Model of an ion on its carrier and first blue sideband with a Kerr term: bounds on ⟨a†a⟩

A doublet (σz = ±1, σ₊ = σ₋† = |↑⟩⟨↓|) couples to an untruncated oscillator a. In units of a's quantum,
H = a†a + 0.25σz + 0.05a†²a² + 0.5(σ₊ + σ₋) + 0.8(a†σ₊ + aσ₋).
Enclose ⟨a†a⟩ in the lowest of the states that H connects to |0,↑⟩ (no quanta).

Bounds are rounded outwards (lower ones down, upper ones up), and pivots are rounded down. Widths come from the printed numbers.

aσ₋ annihilates |0,↑⟩, and σ₋ and a†σ₊ alternately generate |0,↑⟩, |0,↓⟩, |1,↑⟩, |1,↓⟩, |2,↑⟩, …. In this chain d(n) = ⟨n|H|n⟩ and β(n) = ⟨n−1|H|n⟩², counting sites from 0.
|j,↑⟩: d(2j) = 0.05j² + 0.95j + 0.25, β(2j) = 0.64j.
|j,↓⟩: d(2j+1) = 0.05j² + 0.95j − 0.25, β(2j+1) = 0.25.
Thus d = 0.25, −0.25, 1.25, 0.75, 2.35, 1.85, 3.55, 3.05, … and β = 0, 0.25, 0.64, 0.25, 1.28, 0.25, 1.92, 0.25, ….

The lowest state is a trial state for H + εa†a, whose lowest level therefore obeys E(ε) ≤ E(0) + ε⟨a†a⟩. So E(0) is needed from above, and E(±ε) from below. The state ψ = (46, −100, 43, −19, 7, −1) has Σψ² = 14376 and Σdψ² = 529 − 2500 + 2311.25 + 270.75 + 115.15 + 1.85 = 728, and the links subtract 2(4600√0.25 + 4300√0.64 + 817√0.25 + 133√1.28 + 7√0.25) ≥ 12604.9, so ⟨H⟩ ≤ (728 − 12604.9)/14376 ≤ −0.8261. Its own value of a†a, (1849 + 361 + 98 + 2)/14376 ≈ 0.161, is no bound.

For ε = 0.05, d(2j) = 0.05j² + j + 0.25 and d(2j+1) = 0.05j² + j − 0.25. For any weight q > 0, a link can lower the energy by at most qψ(n)² + (β/q)ψ(n−1)², by a completed square. So H ≥ diag R, with R(n) = d(n) − q(n) − β(n+1)/q(n+1) and q(0) = 0. The weights q(2j) = 1.25j and q(2j+1) = 1 give
R(2j) = 0.05j² + j + 0.25 − 1.25j − 0.25 = 0.05j² − 0.25j,
R(2j+1) = 0.05j² + j − 0.25 − 1 − 0.512 = 0.05j² + j − 1.762.
Beyond site 5, R(n) ≥ R(6) = −0.3 ≥ x = −0.8187, so there the pivots of H − x, eliminated inwards by p(n) = d(n) − x − β(n+1)/p(n+1), are at least q(n). From q(6) = 3.75, rounding down:
p(5): 2.7687 − 1.92/3.75 → 2.2567
p(4): 3.2687 − 0.25/2.2567 → 3.1579
p(3): 1.6187 − 1.28/3.1579 → 1.2133
p(2): 2.1187 − 0.25/1.2133 → 1.9126
p(1): 0.5687 − 0.64/1.9126 → 0.234
p(0): 1.0687 − 0.25/0.234 → 0.0003
All are positive, so E(0.05) ≥ −0.8187.

For ε = −0.05, d(2j) = 0.05j² + 0.9j + 0.25 and d(2j+1) = 0.05j² + 0.9j − 0.25. The same q gives R(2j) = 0.05j² − 0.35j and R(2j+1) = 0.05j² + 0.9j − 1.762. Beyond site 5, R(n) ≥ R(6) = −0.6 ≥ x = −0.8347, and from q(6) = 3.75:
p(5): 2.5847 − 1.92/3.75 → 2.0727
p(4): 3.0847 − 0.25/2.0727 → 2.964
p(3): 1.5347 − 1.28/2.964 → 1.1028
p(2): 2.0347 − 0.25/1.1028 → 1.808
p(1): 0.5847 − 0.64/1.808 → 0.2307
p(0): 1.0847 − 0.25/0.2307 → 0.001
So E(−0.05) ≥ −0.8347.

Hence ⟨a†a⟩ ≥ (−0.8187 + 0.8261)/0.05 = 0.148 and ⟨a†a⟩ ≤ (−0.8261 + 0.8347)/0.05 = 0.172. With more digits in the energies, and ⟨a†a⟩ ≈ 0.159 as the scale:
last site kept | ε | lower | upper | width/⟨a†a⟩
2 | ±0.1 | −0.18 | 0.62 | 5.0
2 | ±0.01 | −2.93 | 3.21 | 39
2 | ±0.001 | −30.6 | 30.8 | 386
5 | ±0.1 | 0.148 | 0.172 | 0.15
5 | ±0.01 | 0.150 | 0.168 | 0.11
5 | ±0.001 | 0.08 | 0.24 | 1.0
9 | ±0.1 | 0.149 | 0.172 | 0.14
9 | ±0.01 | 0.1581 | 0.1604 | 0.014
9 | ±0.001 | 0.15909 | 0.15932 | 0.0014

The curvature −E″(0) ≈ 0.22 adds about 0.22|ε| to the width at small ε, while errors in the energies are divided by |ε|. From the row with last site 9 and ε = ±0.001, 0.15909 ≤ ⟨a†a⟩ ≤ 0.15932.